Three different atoms in a one-dimensional trap

Atoms A, B and C of masses 1, 2 and 4 move on a continuous line, each in a harmonic trap with ħ = ω = 1. Pairs repel by gδ(x − x′), with g(AB) = 10, g(AC) = 3 and g(BC) = 0.5. E is the lowest level of even parity of the internal motion, without the centre of mass's ½.

Bounds are rounded outwards (lower ones down, upper ones up). Gaps come from the printed numbers.

In mass-scaled coordinates this is a plane oscillator, where a pair of reduced mass μ makes a δ line of strength γ = g√μ: 10√(2/3) = 8.1650 for AB, 3√(4/5) = 2.6833 for AC and 0.5√(4/3) = 0.57735 for BC. Each ordering fills a wedge of angle φ, with cos²φ = (2/3) × (4/5)/1² = 8/15 (43.089°) for BAC, cos²φ = (2/3) × (4/3)/2² = 2/9 (61.874°) for ABC and cos²φ = (4/5) × (4/3)/4² = 1/15 (75.037°) for ACB. Free levels are 1, 3, 3, 3, 5, 5, 5, 5, …, and hard cores on all three pairs give 1 + 180°/75.037° in ACB, so 1 ≤ E ≤ 3.399.

In the free state with (0, 0) quanta along and across AB, √π V = 8.1650 + 2.6833 + 0.57735 ≈ 11.426, so first order estimates 1 + 11.426/√π = 7.446, beyond even the hard-core value.

Weinstein weakens each line by letting it act on only n Hermite modes. With G their free resolvent, each negative eigenvalue of 1/γ + G(ε) is a level lifted above ε. Take ε = 2.21 and the mode exp(−x²/2), which leaves 1.71 for the motion across. On one line G = Γ(−0.605)/2Γ(−0.105) = 0.1818. Between lines √π G = Σⱼ C(2j, j) 4⁻ʲ cos²ʲφ/(2j + 1 − ε):
AB and AC: −1/1.21 + (4/15)/0.79 + (8/75)/2.79 + (32/675)/4.79 + (224/10125)/6.79 + …, so the whole series gives G = −0.2457
AB and BC: −1/1.21 + (1/9)/0.79 + (1/54)/2.79 + (5/1458)/4.79 + 0.000667/6.79 + …, so G = −0.3827
AC and BC: −1/1.21 + (1/30)/0.79 + (1/600)/2.79 + (1/10800)/4.79 + 5.40×10⁻⁶/6.79 + …, so G = −0.4421.
On AB, AC and BC, 1/γ + G = [[0.1225 + 0.1818, −0.2457, −0.3827], [−0.2457, 0.3727 + 0.1818, −0.4421], [−0.3827, −0.4421, 1.7321 + 0.1818]], with eigenvalues −0.011, 0.688 and 2.10. Of one free level under 2.21, none can stay, so E ≥ 2.21. At 2.26, [[0.349, −0.214, −0.359], [−0.214, 0.599, −0.422], [−0.359, −0.422, 1.959]] lifts zero of one, too few.

Rayleigh–Ritz with polynomials in each wedge's polar coordinates gives upper bounds. Gaps are relative to the shift from 1, about 1.44.
n | trial functions | lower | upper | gap | time
1 | 7 | 2.21 | 2.50 | 20% | 0.12 s
2 | 19 | 2.420 | 2.444 | 1.7% | 0.14 s
4 | 61 | 2.4379 | 2.4421 | 0.29% | 0.16 s
8 | 127 | 2.4409 | 2.4420 | 0.076% | 0.21 s
16 | 271 | 2.44165 | 2.44197 | 0.022% | 0.43 s
32 | 433 | 2.44186 | 2.44197 | 0.0076% | 1.1 s
So 2.44186 ≤ E ≤ 2.44197. Eight modes give 1.910 without AB (whose trial ⟨V⟩ is 0.059), 2.069 without AC (whose trial ⟨V⟩ is 0.111) and 2.151 without BC (whose trial ⟨V⟩ is 0.230).

The same methods enclose the other low levels of this symmetry.
level | free | bounds (lower at n = 8) | all cores hard
second | 3 | [3.502724, 3.502729] | 1 + 180°/61.874° ≈ 3.909 in ABC
third | 3 | [4.3210, 4.3231] | 1 + 180°/43.089° ≈ 5.177 in BAC
fourth | 3 | [4.4189, 4.4201] | 3 + 180°/75.037° ≈ 5.399 in ACB
fifth | 5 | [5.133809, 5.133820] | 1 + 360°/75.037° ≈ 5.798 in ACB
sixth | 5 | [5.478853, 5.478873] | 3 + 180°/61.874° ≈ 5.909 in ABC

Scaling all couplings:
g(AB), g(AC), g(BC) | lower at n = 16 | upper
1, 0.3, 0.05 | 1.487844 | 1.487869
5, 1.5, 0.25 | 2.16313 | 2.16338
20, 6, 1 | 2.72252 | 2.72285
100, 30, 5 | 3.23144 | 3.23155